Concavity between exact solutions for a sextic potential on the half-line

(a) A particle on the half-line x > 0, with ψ(0) = 0, has H = −d²/dx² + V with V = x⁶ − 4x⁴ − 7x² (ħ²/2m = 1). E₀ is its lowest energy. Enclose E₀ using nearby potentials whose lowest states are known in closed form.
(b) As in (a), with V = 9x⁶ − 12x⁴ − 29x².

Bounds, including those on roots, are rounded outwards (lower ones down, upper ones up). Gaps and percentages come from the rounded numbers as printed.

(a) Writing ψ = xf(x) makes f a radial function in 3 dimensions, with ∇²f = f″ + 2f′/x and weight x².

Let λ be the coefficient of x² in V, here −7. The lowest level E(λ) is a minimum of linear functions, so it is concave. With φ = e^(x² − x⁴/4),
  Hφ = [(λ + 1)x² − 6]φ
  H(x²φ) = [(λ + 5)x⁴ − 14x² − 6]φ
  H(x⁴φ) = [(λ + 9)x⁶ − 22x⁴ − 20x²]φ
  H(x⁶φ) = [(λ + 13)x⁸ − 30x⁶ − 42x⁴]φ
At λ = −4N − 1, H keeps polynomials of degree N in x², times φ. The N + 1 eigenfunctions so found have at most N nodes in x > 0, so they are the lowest.

N = 0, λ = −1: E = −6.

N = 1, λ = −5: the matrix [[−6, −6], [−4, −14]] has the characteristic polynomial E² + 20E + 60, with lowest root −10 − 2√10, between −16.3246 and −16.3245.

N = 2, λ = −9: the matrix [[−6, −6, 0], [−8, −14, −20], [0, −4, −22]] has the characteristic polynomial E³ + 42E² + 396E + 312, with lowest root between −28.4804 and −28.4803.

N = 3, λ = −13: the matrix [[−6, −6, 0, 0], [−12, −14, −20, 0], [0, −8, −22, −42], [0, 0, −4, −30]] has the characteristic polynomial E⁴ + 72E³ + 1384E² + 4704E − 22896, with lowest root between −42.0639 and −42.0638.

The chord from N = 1 to 2 lies under the curve, so E₀ ≥ (1/2)(−16.3246) + (1/2)(−28.4804) ≥ −22.4025. The chord from N = 3 to 2, continued, lies over it: E₀ ≤ (3/2)(−28.4803) − (1/2)(−42.0639) ≤ −21.6885. The chord from N = 0 to 1, continued, lies over it: E₀ ≤ (3/2)(−16.3245) − (1/2)(−6) ≤ −21.4867.

A trial state does better. Take f = φ = x¹² e^(−9x²/4), so that f′/φ = 12/x − 9x/2. Averaging over the normalized φ², ⟨xⁿ⁺²⟩/⟨xⁿ⟩ = (n + 27)/9, so ⟨1/x²⟩ = 9/25, ⟨x²⟩ = 3, ⟨x⁴⟩ = 29/3 and ⟨x⁶⟩ = 899/27. Then
  kinetic = ⟨81x²/4 − 108 + 144/x²⟩ = 243/4 − 108 + 1296/25 = 459/100
  potential = ⟨x⁶ − 4x⁴ − 7x²⟩ = 899/27 − 116/3 − 21 = −712/27
and E₀ ≤ 459/100 − 712/27 = −58807/2700 < −21.7803.

So −22.4025 ≤ E₀ ≤ −21.7803, a gap of 7.3% of the zero-point energy (8.54). Numerically (uncertified) E₀ ≈ −22.20538. On the same scale the lower bound misses it by 2.3%, and the upper bounds −21.6885, −21.4867 and −21.7803 by 6.1%, 8.4% and 5.0%.

(b) Let λ be the coefficient of x² in V, here −29. With φ = e^(x² − 3x⁴/4),
  Hφ = [(λ + 11)x² − 6]φ
  H(x²φ) = [(λ + 23)x⁴ − 14x² − 6]φ
  H(x⁴φ) = [(λ + 35)x⁶ − 22x⁴ − 20x²]φ
  H(x⁶φ) = [(λ + 47)x⁸ − 30x⁶ − 42x⁴]φ
At λ = −12N − 11, H keeps polynomials of degree N in x², times φ.

N = 0, λ = −11: E = −6.

N = 1, λ = −23: the matrix [[−6, −6], [−12, −14]] has the characteristic polynomial E² + 20E + 12, with lowest root −10 − 2√22, between −19.3809 and −19.3808.

N = 2, λ = −35: the matrix [[−6, −6, 0], [−24, −14, −20], [0, −12, −22]] has the characteristic polynomial E³ + 42E² + 140E − 2760, with lowest root between −35.9761 and −35.976.

N = 3, λ = −47: the matrix [[−6, −6, 0, 0], [−36, −14, −20, 0], [0, −24, −22, −42], [0, 0, −12, −30]] has the characteristic polynomial E⁴ + 72E³ + 584E² − 21024E − 106992, with lowest root between −55.1268 and −55.1267.

The chord from N = 1 to 2 lies under the curve, so E₀ ≥ (1/2)(−19.3809) + (1/2)(−35.9761) ≥ −27.6785. The chord from N = 3 to 2, continued, lies over it: E₀ ≤ (3/2)(−35.976) − (1/2)(−55.1268) ≤ −26.4006. The chord from N = 0 to 1, continued, lies over it: E₀ ≤ (3/2)(−19.3808) − (1/2)(−6) ≤ −26.0712.

A trial state does better. Take f = φ = x⁷ e^(−3x²), so that f′/φ = 7/x − 6x. Averaging over the normalized φ², ⟨xⁿ⁺²⟩/⟨xⁿ⟩ = (n + 17)/12, so ⟨1/x²⟩ = 4/5, ⟨x²⟩ = 17/12, ⟨x⁴⟩ = 323/144 and ⟨x⁶⟩ = 2261/576. Then
  kinetic = ⟨36x² − 84 + 49/x²⟩ = 51 − 84 + 196/5 = 31/5
  potential = ⟨9x⁶ − 12x⁴ − 29x²⟩ = 2261/64 − 323/12 − 493/12 = −2091/64
and E₀ ≤ 31/5 − 2091/64 = −8471/320 < −26.4718.

So −27.6785 ≤ E₀ ≤ −26.4718, a gap of 9.3% of the zero-point energy (13.0). Numerically (uncertified) E₀ ≈ −27.32515. On the same scale the lower bound misses it by 2.7%, and the upper bounds −26.4006, −26.0712 and −26.4718 by 7.1%, 9.6% and 6.6%.